Uncertainty principles compared for a three-term power-law potential in three dimensions

(a) A particle in three dimensions has H = −∇² + V with V = r² + r/4 − 16/r (ħ²/2m = 1). E₀ is its lowest energy with angular momentum ℓ = 1. Find which inequalities for the kinetic energy T bound E₀, and how well.
(b) As in (a), with ℓ = 2.

Bounds are rounded outwards (lower ones down, upper ones up). Gaps and percentages come from the rounded numbers as printed.

(a) Writing ψ = rYf(r), with Y a spherical harmonic, makes f a radial function in 5 dimensions, with ∇²f = f″ + 4f′/r and weight r⁴.

The radial field r^q has divergence (q + 4)r^(q − 1), so Cauchy–Schwarz gives 4T⟨r^(2q)⟩ ≥ (q + 4)²⟨r^(q − 1)⟩². The power means ⟨r^k⟩^(1/k) grow with k.

Hardy, q = −1. T ≥ (9/4)⟨1/r²⟩, so H ≥ U = r² + r/4 − 16/r + 9/(4r²), and
  r²(U + 57/2) = r⁴ + r³/4 + 57r²/2 − 16r + 9/4 = (256/9)(r − 9/32)² + r⁴ + r³/4 + r²/18 ≥ 0
gives E₀ ≥ −57/2 = −28.5.

Coulomb, q = 0. With s = 1/⟨1/r⟩, T ≥ 4/s², while ⟨r²⟩ ≥ s², ⟨r⟩ ≥ s and ⟨1/r⟩ = 1/s. So ⟨H⟩ ≥ F = s² + s/4 − 16/s + 4/s², and
  s²(F + 47/3) = s⁴ + s³/4 + 47s²/3 − 16s + 4 = (s² + s/8 − 1/4)² + (7225/448)(s − 42/85)² + s²/42 ≥ 0
gives E₀ ≥ −47/3 > −15.667.

Heisenberg, q = 1. With s = √⟨r²⟩, T ≥ 25/(4s²). But ⟨r⟩ ≤ s and ⟨1/r⟩ ≥ 1/s point the wrong way for r/4 and −16/r, so the minimum of s² + s/4 − 16/s + 25/(4s²), about −9.476, is not shown to be a bound. Numerically it lies above E₀.

Sharing T. A share α holds off the attraction, as αT − 16⟨1/r⟩ ≥ −16/α by q = 0, and the rest uses q = 1/2, with s = ⟨r⟩ and T ≥ 81/(16s²). The best share is near 0.98. For α = 39/40 the rest is at least F = s² + s/4 + 81/(640s²), and
  s²(F − 4/5) = s⁴ + s³/4 − 4s²/5 + 81/640 = s(s − 1/2)²(s + 5/4) + (1/5)(s − 25/32)² + 23/5120 ≥ 0
gives E₀ ≥ −640/39 + 4/5 = −3044/195 > −15.611.

Upper bound. The mean energy of any trial state is at least E₀. The state f = e^(−ar) has ⟨rⁿ⁺¹⟩/⟨rⁿ⟩ = (n + 5)/(2a), and kinetic energy a². So ⟨H⟩ = a² + 15/(2a²) + 5/(8a) − 8a, which has a minimum near a = 4.13, and a = 25/6 gives E₀ ≤ 625/36 + 54/125 + 3/20 − 100/3 = −17314/1125 < −15.390.

So −15.611 ≤ E₀ ≤ −15.390, a gap of 1.3% of the kinetic energy (17.0). Numerically (uncertified) E₀ ≈ −15.3980. On the same scale the lower bounds −28.500, −15.667 and −15.611 miss it by 77%, 1.6% and 1.3%, and the upper by 0.047%.

(b) Writing ψ = r²Yf(r), with Y a spherical harmonic, makes f a radial function in 7 dimensions, with ∇²f = f″ + 6f′/r and weight r⁶.

The radial field r^q has divergence (q + 6)r^(q − 1), so Cauchy–Schwarz gives 4T⟨r^(2q)⟩ ≥ (q + 6)²⟨r^(q − 1)⟩².

Hardy, q = −1. T ≥ (25/4)⟨1/r²⟩, so H ≥ U = r² + r/4 − 16/r + 25/(4r²), and
  r²(U + 19/2) = r⁴ + r³/4 + 19r²/2 − 16r + 25/4 = (r² + r/8 − 5/8)² + (687/64)(r − 169/229)² + 3/229 ≥ 0
gives E₀ ≥ −19/2 = −9.5.

Coulomb, q = 0. With s = 1/⟨1/r⟩, T ≥ 9/s², while ⟨r²⟩ ≥ s², ⟨r⟩ ≥ s and ⟨1/r⟩ = 1/s. So ⟨H⟩ ≥ F = s² + s/4 − 16/s + 9/s², and
  s²(F + 29/5) = s⁴ + s³/4 + 29s²/5 − 16s + 9 = (s − 1)²(s² + 9s/4 + 139/16) + (49/80)(s − 5/7)² ≥ 0
gives E₀ ≥ −29/5 = −5.8.

Heisenberg, q = 1. With s = √⟨r²⟩, T ≥ 49/(4s²). But ⟨r⟩ ≤ s and ⟨1/r⟩ ≥ 1/s point the wrong way for r/4 and −16/r, so the minimum of s² + s/4 − 16/s + 49/(4s²), about −3.091, is not shown to be a bound. Numerically it lies above E₀.

Sharing T. A share α holds off the attraction, as αT − 16⟨1/r⟩ ≥ −64/(9α) by q = 0, and the rest uses q = 1/2, with s = ⟨r⟩ and T ≥ 169/(16s²). The best share is near 0.87. For α = 5/6 the rest is at least F = s² + s/4 + 169/(96s²), and
  s²(F − 47/16) = s⁴ + s³/4 − 47s²/16 + 169/96 = (s − 9/8)²(s² + 5s/2 + 53/80) + (243/320)(s − 119/108)² ≥ 0
gives E₀ ≥ −128/15 + 47/16 = −1343/240 > −5.596.

Upper bound. The state f = e^(−ar) has ⟨rⁿ⁺¹⟩/⟨rⁿ⟩ = (n + 7)/(2a), and kinetic energy a². So ⟨H⟩ = a² + 14/a² + 7/(8a) − 16a/3, which has a minimum near a = 3.16, and a = 13/4 gives E₀ ≤ 169/16 + 224/169 + 7/26 − 52/3 = −41989/8112 < −5.176.

A more flexible state does better. Take f = (1 + 2r)φ with φ = e^(−15r/4), so that f′/φ = −15r/2 − 7/4. Averaging over the normalized φ², ⟨rⁿ⁺¹⟩/⟨rⁿ⟩ = 2(n + 7)/15, so ⟨1/r⟩ = 5/4, ⟨r⟩ = 14/15, ⟨r²⟩ = 224/225, ⟨r³⟩ = 448/375 and ⟨r⁴⟩ = 1792/1125. Then
  norm = ⟨4r² + 4r + 1⟩ = 896/225 + 56/15 + 1 = 1961/225
  kinetic = ⟨225r²/4 + 105r/4 + 49/16⟩ = 56 + 49/2 + 49/16 = 1337/16
  potential = ⟨4r⁴ + 5r³ + 2r² − 255r/4 − 64 − 16/r⟩ = 7168/1125 + 448/75 + 448/225 − 119/2 − 64 − 20 = −32291/250
and E₀ ≤ (1337/16 − 32291/250)/(1961/225) < −5.232.

So −5.596 ≤ E₀ ≤ −5.232, a gap of 3.7% of the kinetic energy (9.81). Numerically (uncertified) E₀ ≈ −5.2433. On the same scale the lower bounds −9.500, −5.800 and −5.596 miss it by 43%, 5.7% and 3.6%, and the upper bounds −5.176 and −5.232 by 0.69% and 0.12%.